The mixture A₂₀B₁₀ in a three-dimensional trap, with Gaussian forces

20 bosons A of mass 1 and ten bosons B of mass 1 move in ℝ³, each with p²/2m + ½mx² (ħ = ω = 1). A pair at distance r has V = 0.4 exp(−r²) for AA, V = 0.2 exp(−r²) for AB and V = 0 for BB. E is the ground-state energy.

Bounds, including those on the pairs' levels, are rounded outwards (lower ones down, upper ones up); a tiny safety margin can shift even round values. The gap and percentages come from the printed numbers.

The total mass is 20 + 10 = 30. Post's identity makes H − 3/2 a sum of pair terms ½wp² + ½kr² + V, with k = mm′/30 and w = (m + m′)²/(30mm′). Bazley's projection certifies their levels.
pair | number | k | w | √(wk) | first order | level ≥
AA | 190 | 1/30 | 2/15 | 0.06667 | 0.1000 + 0.0770 | 0.1469
AB | 200 | 1/30 | 2/15 | 0.06667 | 0.1000 + 0.0385 | 0.1295
BB | 45 | 1/30 | 2/15 | 0.066667 | 0.1000 + 0 | 0.0999
So E ≥ 1.5 + 190 × 0.1469 + 200 × 0.1295 + 45 × 0.0999 = 59.8065.

The internal kinetic energy of A₂₀ and B₁₀ can be reshared, since any normalized mix of pᵢ − P/N, pⱼ − P′/N′ and two species' relative momentum is conjugate to r, with P and P′ their total momenta. A share s from N bosons of total mass M gives like pairs w = 4s/M, and n unlike pairs √w = Σ√(s(N − 1)²/Mn) + √((M + M′)²/30MM′n). A gives 0.65 (was 2/3) to AA and 0.35 (was 1/3) to AB; B gives 0.55 (was 2/3) to AB and 0.45 (was 1/3) to BB (0.21 s to optimize).
pair | w, rounded down | √(wk) | first order | level ≥
AA | 0.65 × 1/5 ≥ 0.13000 | 0.06583 | 0.0987 + 0.0780 | 0.1459
AB | [√(0.35 × 361/4000) + √(0.55 × 81/2000) + √(3/4000)]² ≥ 0.12557 | 0.064697 | 0.0970 + 0.0397 | 0.1271
BB | 0.45 × 2/5 ≥ 0.18000 | 0.07746 | 0.1162 + 0 | 0.1161
Now E ≥ 1.5 + 190 × 0.1459 + 200 × 0.1271 + 45 × 0.1161 = 59.8655.

From above take exp(−½Σar²), with a = 0.019 for AA, 0.025 for AB and 0.034 for BB. A pair has ⟨r²⟩ = (3/2)R and ⟨exp(−r²)⟩ = (1 + R)^(−3/2), where R is its resistance in a network of conductances a. Modes within A have stiffness 20 × 0.019 + 10 × 0.025 = 0.63 and within B have stiffness 20 × 0.025 + 10 × 0.034 = 0.84. Energies are rounded up.
pair | R | (3/4)a(1/m + 1/m′) | (3/4)kR | ⟨V⟩ | all such pairs
AA | 2/0.63 ≈ 3.1746 | 0.02850 | 0.07937 | 0.04690 | 29.40630
AB | (19/20)/0.63 + (9/10)/0.84 + 1/5.000 ≈ 2.7794 | 0.03750 | 0.06949 | 0.02723 | 26.84400
BB | 2/0.84 ≈ 2.381 | 0.05100 | 0.05953 | 0 | 4.97385
With the centre of mass, E ≤ 62.7242.

So 59.8655 ≤ E ≤ 62.7242. The gap 2.8587 is 20% of the trial state's Σ|⟨V⟩| = 14.4, and resharing closed 2% of Post's. Gaussians of the unrounded widths overshoot the reshared levels by totals of 2.1057 for AA, 0.7009 for AB and 0.0058 for BB, leaving 0.0463 for the trial state's extra kinetic energy and rounding.

Changing only AB gives:
V for AB | A's share to AB | Post | reshared | upper
−0.2 exp(−r²) | 0.64 | 43.846 | 45.833 | 50.067
0.1 exp(−r²) | 0.39 | 57.246 | 57.331 | 59.893
0.4 exp(−r²) | 0.33 | 63.286 | 63.390 | 67.851